Hydrogen in a lens-shaped cavity and an electric field

Hard paraboloids keep an electron to r + z < 3 and r − z < 3, with H = −½∇² − 1/r + 0.2z, in atomic units. Enclose E, the lowest level with L_z = 2, in the 3D continuum.

Bounds are rounded outwards (lower ones down, upper ones up), as are the least and greatest ratios before they are added. Gaps come from the printed numbers.

The cavity runs from z = −1.5 to 1.5, so the free atom gives E ≥ −1/18 − 0.3.

With ξ = r + z, η = r − z and ψ = (x + iy)² f(ξ)g(η), r(H − ε)ψ/ψ = α(ξ) + β(η) − 1, where
  αf = −ξf″ − 3f′ + (0.05ξ² − ½εξ)f,
  βg = −ηg″ − 3g′ + (−0.05η² − ½εη)g.
For positive f and g that vanish at the wall, min α + min β ≥ 1 proves E ≥ ε, and max α + max β ≤ 1 proves E ≤ ε, since (H − ε)ψ/ψ then has one sign (Barta). Put ξ = 3t in f and η = 3t in g, with derivatives in t from now on. When a quotient's numerator and denominator are expanded in t^j(1 − t)^(n − j), it is a weighted mean of the ratios of their coefficients.

At ε = 2.5:
  12αf = −4t f″ − 12f′ − (45t − 5.4t²)f, and a finite α needs f″(1) = −3f′(1),
  f = (1 − t)(7 + 2t − 6t² + t⁴) = 7 − 5t − 8t² + 6t³ + t⁴ − t⁵,
  α = (60 + t − 96.2t² + 140.8t³ − 32.4t⁴ − 45t⁵ + 5.4t⁶)/[12(7 + 2t − 6t² + t⁴)],
  with ratios 60/84 ≈ 0.7143, 361/528 ≈ 0.6837, 808.8/1308 ≈ 0.6183, 966/1632 ≈ 0.5919, 722.8/1080 ≈ 0.6693, 292.8/360 ≈ 0.8133, 33.6/48 ≈ 0.7000.
  6βg = −2t g″ − 6g′ − (22.5t + 2.7t²)g, and a finite β needs g″(1) = −3g′(1),
  g = (1 − t)(9 + 4t − 4t² − 8t³ + 6t⁴ − t⁵) = 9 − 5t − 8t² − 4t³ + 14t⁴ − 7t⁵ + t⁶,
  β = (30 − 44.5t + 163.7t² − 314.8t³ + 286.8t⁴ − 113.4t⁵ + 6.3t⁶ + 2.7t⁷)/[6(9 + 4t − 4t² − 8t³ + 6t⁴ − t⁵)],
  with ratios 30/54 ≈ 0.5556, 165.5/402 ≈ 0.4117, 526.7/1254 ≈ 0.4200, 886.2/2082 ≈ 0.4256, 824.6/1974 ≈ 0.4177, 457.7/1068 ≈ 0.4286, 142.2/306 ≈ 0.4647, 16.8/36 ≈ 0.4667.
Since 0.591 + 0.411 > 1, E ≥ 2.5.

At ε = 2.7:
  αf = −(1/3)t f″ − f′ − (4.05t − 0.45t²)f,
  f = (1 − t)(3 + 3t − 6t² + 2t³) = 3 − 9t² + 8t³ − 2t⁴,
  α = (11.85t − 26.8t² + 25.65t³ − 10.8t⁴ + 0.9t⁵)/(3 + 3t − 6t² + 2t³),
  with ratios 0/3 ≈ 0.000, 11.85/18 ≈ 0.658, 20.6/36 ≈ 0.572, 16.35/32 ≈ 0.511, 7.5/13 ≈ 0.577, 0.8/2 ≈ 0.400.
  6βg = −2t g″ − 6g′ − (24.3t + 2.7t²)g,
  g = (1 − t)(11 + 8t − 8t² − 9t³ + 7t⁴ − t⁵) = 11 − 3t − 16t² − t³ + 16t⁴ − 8t⁵ + t⁶,
  β = (18 + 6.7t + 79.9t² − 291.2t³ + 336.3t⁴ − 145.8t⁵ + 5.4t⁶ + 2.7t⁷)/[6(11 + 8t − 8t² − 9t³ + 7t⁴ − t⁵)],
  with ratios 18/66 ≈ 0.273, 132.7/510 ≈ 0.260, 498.1/1626 ≈ 0.306, 838.8/2736 ≈ 0.307, 734.5/2616 ≈ 0.281, 393.4/1422 ≈ 0.277, 123.6/408 ≈ 0.303, 12/48 ≈ 0.250.
Since 0.66 + 0.31 < 1, E ≤ 2.7.

Polynomials fitted to flatten α and β do better, and are checked exactly. Numerical solutions guide the fits and each ε. The ranges are taken at ε ≈ E, and gaps are relative to the rise 2.62 above the free level. Degree 2 gave no enclosure.
degree | range of α | range of β | lower | upper | relative gap | seconds
3 | 0.91 | 0.97 | 2.3 | 4.4 | 0.80 | 0.2
4 | 0.085 | 0.20 | 2.45 | 2.68 | 0.088 | 0.2
6 | 0.0011 | 0.0059 | 2.5626 | 2.5678 | 0.0020 | 0.1
8 | 1.6e-5 | 8.3e-5 | 2.565241 | 2.565314 | 2.8e-5 | 0.2
11 | 3.0e-8 | 2.1e-8 | 2.565277788 | 2.565277826 | 1.5e-8 | 0.2
α and β approach the separation constants 0.6146 and 0.3854 (uncertified).

Varying the coefficient of z:
coefficient of z | lower | upper
−0.2 | 2.565277 | 2.565278
0 | 2.567131 | 2.567132
0.2 | 2.565277 | 2.565278
0.4 | 2.559719 | 2.559720
E is concave in that coefficient, so at 0.2 the chords give −0.028 ≤ ⟨z⟩ ≤ −0.009.